Ising model on the ABC-stacked triangular lattice, with J₁, J₂, J₃, W and h

The infinite ABC-stacked triangular lattice consists of the integer points (x, y, z) with x − y ≡ z mod 3, with metric R² = x² + xy + y² + 4z². Each site has a spin σ = ±1, and H = Σ J σᵢσⱼ + Σ W σᵢσⱼσₖ − Σ h σᵢ, counting each pair once, with couplings labelled by symmetry class. W acts on every image of the triangle (0,0,0), (1,1,0), (1,0,1) (6 per site).

class | R² | example | pairs per site
1 | 3 | (0,0,0) to (1,1,0) | 3
2 | 5 | (0,0,0) to (1,0,1) | 3
3 | 8 | (0,0,0) to (0,2,1) | 3

Bound the ground-state energy per site, E₀, for (J₁, J₂, J₃, W, h) = (12, −4, 2, 3, 113), (4, −1, 1, −1, 14) and (3, 1, 1, 1, 22).

With spatial averages M = ⟨σ⟩, C = ⟨σᵢσⱼ⟩ and T = ⟨σᵢσⱼσₖ⟩, the energy per site is E = 3J₁C₁ + 3J₂C₂ + 3J₃C₃ + 6WT − hM. An inequality that holds in every state of a small cluster can be averaged over all the cluster's symmetry images. That makes it a linear constraint on these moments in any configuration, periodic or not. Below, a, b, c, … are the values on a cluster's sites, in order, and brackets give the classes of their pairs. Each step adds a constraint that the last optimum violates, and minimizes E again. The steps were picked from a wider search, with the final certificate known.

For (12, −4, 2, 3, 113), E = −113M + 36C₁ − 12C₂ + 6C₃ + 18T. Term by term, E ≥ −185 at the moments (M, C₁, C₂, C₃, T) = (1, −1, 1, −1, −1).
On the pair a (0,0,0), b (1,1,0) [in class 1], L₁ = ⟨(1−a)(1−b)⟩ = 1 − 2M + C₁ ≥ 0. It was −2 at the last optimum; now linear programming gives E ≥ −113 at (1, 1, 1, −1, −1).
On (0,0,0), (0,2,1) [in class 3], L₂ = ⟨(1−a)(1−b)⟩ = 1 − 2M + C₃ ≥ 0. It was −2; now E ≥ −101 at (1, 1, 1, 1, −1).
On the triangle a (0,0,0), b (1,1,0), c (1,0,1) [ab in class 1; ac, bc in 2; abc in T], L₃ = ⟨(1−a)(1−b)(1+c)⟩ = 1 − M + C₁ − 2C₂ + T ≥ 0. It was −2; now E ≥ −89 at (1, 1, 0, 1, −1).
On (0,0,0), (1,0,1) [in class 2], L₄ = ⟨(1−a)(1−b)⟩ = 1 − 2M + C₂ ≥ 0. It was −1; now E ≥ −197/3 at (1/3, −1/3, −1/3, −1/3, −1).
On the tetrahedron a (2,−1,0), b (0,0,0), c (1,1,0), d (1,0,1) [ab, ac, bc in 1; ad, bd, cd in 2], ⟨(a+b+c+d−1)²⟩ = 5 − 8M + 6C₁ + 6C₂ ≥ 1, as the sum is odd, so L₅ = 2 − 4M + 3C₁ + 3C₂ ≥ 0. It was −4/3; now E ≥ −131/2 at (1/2, 0, 0, 0, −1/2).
On a (0,0,0), b (1,1,0), c (−1,2,0), d (1,0,1), e (0,2,1) [ab, ac, bc, de in 1; ad, bd, be, ce in 2; ae, cd in 3], ⟨(a+b+c+d+e−2)²⟩ = 9 − 20M + 8C₁ + 8C₂ + 4C₃ ≥ 1, so L₆ = 2 − 5M + 2C₁ + 2C₂ + C₃ ≥ 0. It was −1/2; now E ≥ −327/5 at (3/5, 1/5, 1/5, 1/5, −1/5).
On the octahedron a (0,0,0), b (1,1,0), c (−1,2,0), d (1,0,1), e (−1,1,1), f (0,2,1) [ab, ac, bc, de, df, ef in 1; ad, ae, bd, bf, ce, cf in 2; af, be, cd in 3], ⟨(a+b+c+d+e+f−3)²⟩ = 15 − 36M + 12C₁ + 12C₂ + 6C₃ ≥ 1, so L₇ = 7 − 18M + 6C₁ + 6C₂ + 3C₃ ≥ 0. It was −4/5; now E ≥ −196/3 at (2/3, 1/3, 1/3, 1/3, 0).
The certificate is E + 196/3 = (35/2)L₁ + (23/4)L₂ + 18L₃ + (47/2)L₄ + (1/12)L₇, in which no term is negative. From above, a search of periodic cells suggests σ = −1 only where 2x + z ≡ 0 mod 6 (6-site cell). Per cell 6 of 18, 6 of 18 and 6 of 18 pairs are antiparallel, which matches the optimum, so E₀ = −196/3.
Relative to the ordering energy (a uniformly random configuration’s energy minus this one’s), 196/3, the gap went 183%, 73%, 55%, 36%, 0.51%, 0.26%, 0.10%, 0, and dropping one constraint reopens it to 11% (L₁), 12% (L₂), 55% (L₃), 24% (L₄) or 0.10% (L₇). For general couplings the multipliers are (h − 6J₂ − 6J₃ − 30W)/2 on L₁, (6J₃ + h − 6J₁ − 6J₂ − 18W)/4 on L₂, 6W on L₃, (6W + h − 6J₁ − 6J₃)/2 on L₄ and (6J₁ + 6J₂ + 6J₃ + 18W − h)/12 on L₇. Varying W alone, the proof holds for 53/18 ≤ W ≤ 25/6. Below 53/18 the structure is beaten by σ = +1 everywhere, with moments (1, 1, 1, 1, 1).

For (4, −1, 1, −1, 14), E = −14M + 12C₁ − 3C₂ + 3C₃ − 6T. With L₁ to L₇, E ≥ −45/2 at (0, −1, 1/2, −1, 1).
On (2,−1,0), (0,0,0), (1,1,0) [all pairs in class 1], (a+b+c)² ≥ 1 gives L₈ = 1 + 3C₁ ≥ 0. It was −2; now E ≥ −53/3 at (1/3, −1/3, 2/3, −1/3, 1).
On (0,0,0), (1,1,0), (1,0,1) [ab in 1; ac, bc in 2], (a+b−c)² ≥ 1 gives L₉ = 1 + C₁ − 2C₂ ≥ 0. It was −2/3; now E ≥ −50/3 at (1/3, −1/3, 1/3, −1/3, 1).
On the tetrahedron a (2,−1,0), b (0,0,0), c (1,1,0), d (1,0,1) [ab, ac, bc in class 1; abd, acd, bcd in T], ⟨(1−a)(1−b)(1−c)(1−d) + (1+a)(1+b)(1+c)(1−d)⟩ = 2 − 2M + 6C₁ − 6T, so L₁₀ = 1 − M + 3C₁ − 3T ≥ 0. It was −10/3; now E ≥ −9 at (1/2, 0, 1/3, 0, 1/6).
The certificate is E + 9 = (9/4)L₂ + (9/4)L₃ + (1/4)L₇ + (11/4)L₁₀. Take σ = −1 only at (0,0,0), with periods (1,0,1), (3,−2,−1), (1,2,−1) (4-site cell). Per cell 6 of 12, 4 of 12 and 6 of 12 pairs are antiparallel, which matches the optimum, so E₀ = −9.
Relative to the ordering energy, 9, the gap went 150%, 96%, 85%, 0, and dropping one constraint reopens it to 40% (L₂), 11% (L₃), 1.0% (L₇) or 85% (L₁₀). For general couplings the multipliers are (3h − 12J₁ − 6J₂ − 18J₃ − 18W)/2 on L₁, (6J₃ + 3h − 18J₁ − 12J₂ − 30W)/8 on L₂, (18J₁ + 18J₃ + 30W − 3h)/8 on L₃, (6J₁ + 4J₂ + 6J₃ + 10W − h)/8 on L₇ and (6J₁ + 6J₃ − 6W − h)/8 on L₁₀. Varying h alone, the proof holds for 14 ≤ h ≤ 16. Above 16 the structure is beaten by σ = +1 everywhere, with moments (1, 1, 1, 1, 1).

For (3, 1, 1, 1, 22), E = −22M + 9C₁ + 3C₂ + 3C₃ + 6T. With L₁ to L₁₀, E ≥ −237/17 at (7/17, 1/17, −3/17, 19/51, −1).
On the sites of L₁₀, ⟨(1−a)(1−b)(1−c)(1+d) + (1+a)(1+b)(1+c)(1+d)⟩ = 2 + 2M + 6C₁ + 6T, so L₁₁ = 1 + M + 3C₁ + 3T ≥ 0. It was −24/17; now E ≥ −13 at (1/2, 1/3, 0, 0, −5/6).
On (0,0,0), (1,1,0), (1,0,1) [ab in class 1; abc in T], ⟨(1−a)(1+b)(1−c) + (1+a)(1−b)(1−c)⟩ = 2 − 2M − 2C₁ + 2T, so L₁₂ = 1 − M − C₁ + T ≥ 0. It was −2/3; now E ≥ −12 at (1/2, 0, 0, 2/3, −1/2).
The certificate is E + 12 = (15/8)L₃ + (1/4)L₅ + L₇ + (3/4)L₁₁ + (15/8)L₁₂. Take σ = −1 only where y + 2z ≡ 0 mod 4 (4-site cell). Per cell 6 of 12, 6 of 12 and 2 of 12 pairs are antiparallel, which matches the optimum, so E₀ = −12.
Relative to the ordering energy, 12, the gap went 16%, 8.3%, 0, and dropping one constraint reopens it to 8.3% (L₃), 4.2% (L₇), 12% (L₁₁) or 8.3% (L₁₂). Dropping just L₅ costs nothing. As C₂ = −(3/8)L₃ + (1/12)L₅ + (1/12)L₁₁ + (1/8)L₁₂, any configuration within ε of E₀ has −(1/5)ε ≤ C₂ ≤ (1/3)ε.

The searches whose results were kept took 1 s.